Quantum bond vibrations in a C₁₉H₁₅⁺ skeleton with one five-membered ring, one six-membered ring and one eight-membered ring

In a Su–Schrieffer–Heeger model without Coulomb terms, 18 π electrons in all, each of spin ½, move on 19 carbon atoms, bonded along 1–2–3–4–5–6–7–8–9–10–11–6, 3–19–18–5, 9–17–16–15–14–13–12–10. The one-electron matrix h has −t on each of the 21 bonds, and each t is the coordinate of its own untruncated oscillator, with the potential (t − 1)²/κ and the quantum ω. In units of an unstrained bond's hopping, κ = 0.5 and ω = 0.2. Enclose the ground energy E, counted from the free oscillators' zero-point energy.

Bounds are rounded outwards (lower ones down, upper ones up), and both terms of a bond's energy are rounded so as to lower it. The tables' gaps come from the printed numbers.

At t = 1, det(x + h) = x¹⁹ − 21x¹⁷ + 182x¹⁵ − 2x¹⁴ − 847x¹³ + 28x¹² + 2306x¹¹ − 150x¹⁰ − 3746x⁹ + 396x⁸ + 3537x⁷ − 546x⁶ − 1784x⁵ + 376x⁴ + 384x³ − 104x² − 11x + 2. The occupied Hückel levels are −2.394, −2.175, −1.787, −1.534, −1.468, −1.122, −0.932, −0.586, −0.418, which before rounding give −24.834. A Lewis structure that doubles 2–3, 4–5, 6–11, 7–8, 9–17, 10–12, 13–14, 15–16, 18–19, at t = 1.5, gives E ≤ −9·2.5 = −22.5.

At any geometry the electrons' energy is at least −tr|X| − μ, with X = h − μ, and tr|X| ≤ tr(A + XA⁻¹X)/2 for every matrix A > 0. That is quadratic in the t's, so H lies above a set of softened harmonic oscillators. For μ = 0 and a diagonal A, each atom adds −A/2. A bond gains −ct², with c the mean of 1/A on its two atoms, and its ground energy is −c/(1 − κc) + (ω/2)(√(1 − κc) − 1).
A = 2, as in McClelland's bound, gives E ≥ −19·1 − 21(0.6667 + 0.0134) = −33.2821. Better, take A = 1.4 on the one atom with one bond, 1.9 on the 13 atoms with two bonds and 2.3 on the five atoms with three bonds:
one bond of type 1–2: c = 165/266, 1 − κc = 367/532, energy −0.8992 − 0.017
seven bonds of type 2–2: c = 10/19, 1 − κc = 14/19, energy −0.7143 − 0.0142
eleven bonds of type 2–3: c = 210/437, 1 − κc = 332/437, energy −0.6326 − 0.0129
two bonds of type 3–3: c = 10/23, 1 − κc = 18/23, energy −0.5556 − 0.0116
So E ≥ −(1·1.4 + 13·1.9 + 5·2.3)/2 − 1·0.9162 − 7·0.7285 − 11·0.6455 − 2·0.5672 = −33.0506.

From above, relaxing the bonds to t = 1 + κp, with p the bond order, moves the levels to −3.06, −2.79, −2.32, −2.00, −1.88, −1.51, −1.26, −0.81, −0.58, at an elastic cost of 3.814. From the unrounded levels, that determinant gives E ≤ −28.633, and mixing in states with one phonon and one electron–hole pair gives E ≤ −28.743 (30 ms). The unrounded levels' HOMO–LUMO gap goes from 0.305 to 0.453. The tables give upper minus lower bound relative to the upper bound's gain over Hückel, here 3.909. The choice A = |X|, with μ at the Fermi level, makes the inequality exact at one geometry. At the relaxed one its diagonal is 1.32, 1.80, 1.94, 1.56, 1.93, 2.02, 1.69, 1.72, 1.98, 2.01, 1.64, 1.59, 1.71, 1.65, 1.67, 1.69, 1.61, 1.63, 1.63. The first two rows are worked above, and each later bound is a separate certificate with a full matrix A.
A | E ≥ | gap
a number | −33.2821 | 116%
by number of bonds | −33.0506 | 110%
|X| with every t ≈ 1.30 | −30.384 | 42%
|X| at the relaxed geometry | −29.367 | 16%
optimized (10 ms) | −29.248 | 13%

At the relaxed geometry the comparison potential touches the true one and is convex, so for classical nuclei that geometry is the global minimum (to 10⁻⁶ in energy). The optimized A leaves frequencies of 0.57 to 0.88 times ω. Against the determinant it loses 0.615, 11% of that in the potential's minimum and 89% in zero-point energy, while the phonon admixture gains 0.110. Uncertified:
bonds | Hückel p | relaxed t | mean t in the lower bound
1–2 | 0.89 | 1.46 | 1.44
2–3 | 0.43 | 1.19 | 1.21
3–4 | 0.63 | 1.33 | 1.31
3–19, 10–12 | 0.53 | 1.26 | 1.24
4–5 | 0.58 | 1.29 | 1.29
5–6 | 0.46 | 1.23 | 1.22
5–18 | 0.54 | 1.26 | 1.24
6–7 | 0.52 | 1.25 | 1.26
6–11 | 0.60 | 1.30 | 1.29
7–8 | 0.73 | 1.38 | 1.36
8–9 | 0.55 | 1.26 | 1.27
9–10 | 0.42 | 1.20 | 1.22
9–17 | 0.58 | 1.30 | 1.27
10–11 | 0.63 | 1.32 | 1.31
12–13 | 0.63 | 1.32 | 1.33
13–14 | 0.63 | 1.31 | 1.29
14–15 | 0.58 | 1.29 | 1.31
15–16 | 0.64 | 1.33 | 1.30
16–17 | 0.60 | 1.29 | 1.32
18–19 | 0.72 | 1.37 | 1.37

one change | range of relaxed t | E ≥, relaxed A | E ≥, optimized A | E ≤ | gap
ω = 0.03 | as above | −28.744 | −28.740 | −28.652 | 2.3%
ω = 0.3 | as above | −29.733 | −29.511 | −28.788 | 18%
ω = 0.5 | as above | −30.466 | −29.996 | −28.867 | 28%
ω = 1 | as above | −32.298 | −31.075 | −29.020 | 49%
κ = 0.1 | 1.04 to 1.09 | −25.745 | −25.738 | −25.618 | 15%
κ = 0.2 | 1.08 to 1.18 | −26.650 | −26.627 | −26.401 | 14%
κ = 0.3 | 1.12 to 1.27 | −27.552 | −27.507 | −27.183 | 14%
κ = 1.2 | 1.39 to 2.13 | unstable | −35.287 | −34.207 | 12%
κ = 1.5 | 1.38 to 2.41 | unstable | −37.893 | −36.597 | 11%